The order of the low levels of He₂H₃⁵⁺ (centred tetrahedron, R = 1.5 bohr)

Two electrons move in the continuum around fixed nuclei: He(2), H(1), H(2) and H(3) form a regular tetrahedron, at a distance R from He(1) at its centre, where R = 1.5. In atomic units Ĥ = h₁ + h₂ + 1/r₁₂, with h = −∇²/2 − 2/r_He(1) − 2/r_He(2) − 1/r_H(1) − 1/r_H(2) − 1/r_H(3). Energies omit the nuclear repulsion, 3·2/1.5 + 4/1.5 + 3·1/2.4495 + 3·2/2.4495 ≈ 10.341. The point group is C3v, with He(1) at (0, 0, 0.21), He(2) at (0, 0, −1.29) and H(1) at (1.41, 0, 0.71) and the others placed by symmetry. Levels are numbered 1¹A₁, 2¹A₁, … in each sector. How much of their order can be proved?

Bounds are rounded outwards (lower ones down, upper ones up). Gaps come from the printed numbers.

The states of h below −1.19 are counted by the eigenvalues above 1 of its Birman–Schwinger kernel. Expanding that in 1925 Sturmians, with a bound on the rest, shows that eigenvalue number 28 is at most 0.975, so there are only 27: 10×a₁ + 8×e + a₂. Gaussian orbitals |i⟩ approximate those, and 2×a₁ + e more allow for correlation. Bounds on their residuals prove h ≥ Σ eᵢ|i⟩⟨i| − 1.19(1 − P), where P projects on all 31. These are the main ones used below, with their radius about the centre of charge, their mean inverse distance from each kind of centre (which shows where they sit) and their e:

orbital | √⟨r²⟩ | ⟨1/r_He(1)⟩ | ⟨1/r_He(2)⟩ | ⟨1/r_H(1)⟩ | e
1a₁ | 0.889 | 1.88 | 0.88 | 0.63 | −5.401
2a₁ | 1.39 | 0.95 | 1.85 | 0.48 | −4.322
1e | 1.57 | 0.80 | 0.53 | 0.70 | −3.328
3a₁ | 1.83 | 0.95 | 0.49 | 0.67 | −2.985
4a₁ | 1.8 | 0.72 | 0.70 | 0.53 | −2.499
2e | 2.0 | 0.58 | 0.63 | 0.55 | −2.397

Without repulsion a configuration has its bare energy, the sum of its e. A state with an electron outside P is only known to lie above −5.401 − 1.19 = −6.591, a ceiling on every bound from these orbitals. Bazley's projection restores part of the repulsion: by Cauchy–Schwarz, 1/r₁₂ is at least the operator that is (Q r₁₂ Q)⁻¹ on a set Q of configurations and 0 elsewhere, so that replacement lowers every level. Here Q holds all 961 products, and the true Ĥ in the same space gives upper bounds (22 s). Each gap is relative to the level's distance below the one-electron ion at −5.398.

level | leading configuration (uncertified) | its bare energy | lower | upper | gap
1¹A₁ | (1a₁)² 93% | −5.401 − 5.401 = −10.802 | −9.815 | −9.735 | 1.8%
1³A₁ | 1a₁ 2a₁ over 99% | −5.401 − 4.322 = −9.723 | −9.108 | −9.083 | 0.68%
2¹A₁ | 1a₁ 2a₁ 90% | −5.401 − 4.322 = −9.723 | −8.828 | −8.729 | 3.0%
1³E | 1a₁ 1e 98% | −5.401 − 3.328 = −8.729 | −8.132 | −8.101 | 1.1%
1¹E | 1a₁ 1e 95% | −5.401 − 3.328 = −8.729 | −8.041 | −7.975 | 2.6%
2³A₁ | 1a₁ 3a₁ 98% | −5.401 − 2.985 = −8.386 | −7.831 | −7.808 | 0.95%
3¹A₁ | 1a₁ 3a₁ 44% | −5.401 − 2.985 = −8.386 | −7.762 | −7.661 | 4.5%
4¹A₁ | 1a₁ 3a₁ 46% | −5.401 − 2.985 = −8.386 | −7.678 | −7.589 | 4.1%
3³A₁ | 1a₁ 4a₁ 96% | −5.401 − 2.499 = −7.900 | −7.347 | −7.316 | 1.6%
5¹A₁ | 1a₁ 4a₁ 80% | −5.401 − 2.499 = −7.900 | −7.290 | −7.224 | 3.6%
2³E | 1a₁ 2e 95% | −5.401 − 2.397 = −7.798 | −7.282 | −7.256 | 1.4%
2¹E | 1a₁ 2e 81% | −5.401 − 2.397 = −7.798 | −7.279 | −7.254 | 1.3%
3³E | 2a₁ 1e 92% | −4.322 − 3.328 = −7.650 | −7.134 | −7.109 | 1.5%
3¹E | 2a₁ 1e 46% | −4.322 − 3.328 = −7.650 | −7.114 | −7.082 | 1.9%

The same calculation puts every other level at −7.073 or above, so exactly 5·1 + 3·2 + 3·3 + 3·6 = 38 states lie lower, counting each level's spin and spatial degeneracy. The proved order is 1¹A₁ < 1³A₁ < 2¹A₁ < 1³E < 1¹E < 2³A₁ < {3¹A₁, 4¹A₁} < 3³A₁ < {5¹A₁, 2³E, 2¹E} < {3³E, 3¹E}, with overlapping enclosures in braces.

Separate Temple–Lehmann bounds with correlated Gaussians narrow 1¹A₁ to [−9.74554, −9.74542], 1³A₁ to [−9.085857, −9.085592], 2¹A₁ to [−8.74450, −8.74414] and 1³E to [−8.10723, −8.10593].

Where one configuration makes up at least half of both a triplet and a singlet of the same symmetry, the best of these enclosures test Hund's rule. The means are those of the pure configuration in each spin:

configuration | levels | ⟨r₁₂⟩ | ⟨1/r₁₂⟩ | singlet − triplet | lower level
1a₁ 2a₁ | 1³A₁, 2¹A₁ | 1.74, 1.28 | 0.648, 1.07 | [0.341092, 0.341717] | triplet
1a₁ 1e | 1³E, 1¹E | 1.79, 1.57 | 0.646, 0.814 | [0.06493, 0.13223] | triplet
1a₁ 4a₁ | 3³A₁, 5¹A₁ | 1.92, 1.87 | 0.608, 0.700 | [0.026, 0.123] | triplet
1a₁ 2e | 2³E, 2¹E | 2.05, 2.02 | 0.562, 0.608 | [−0.023, 0.028] | undecided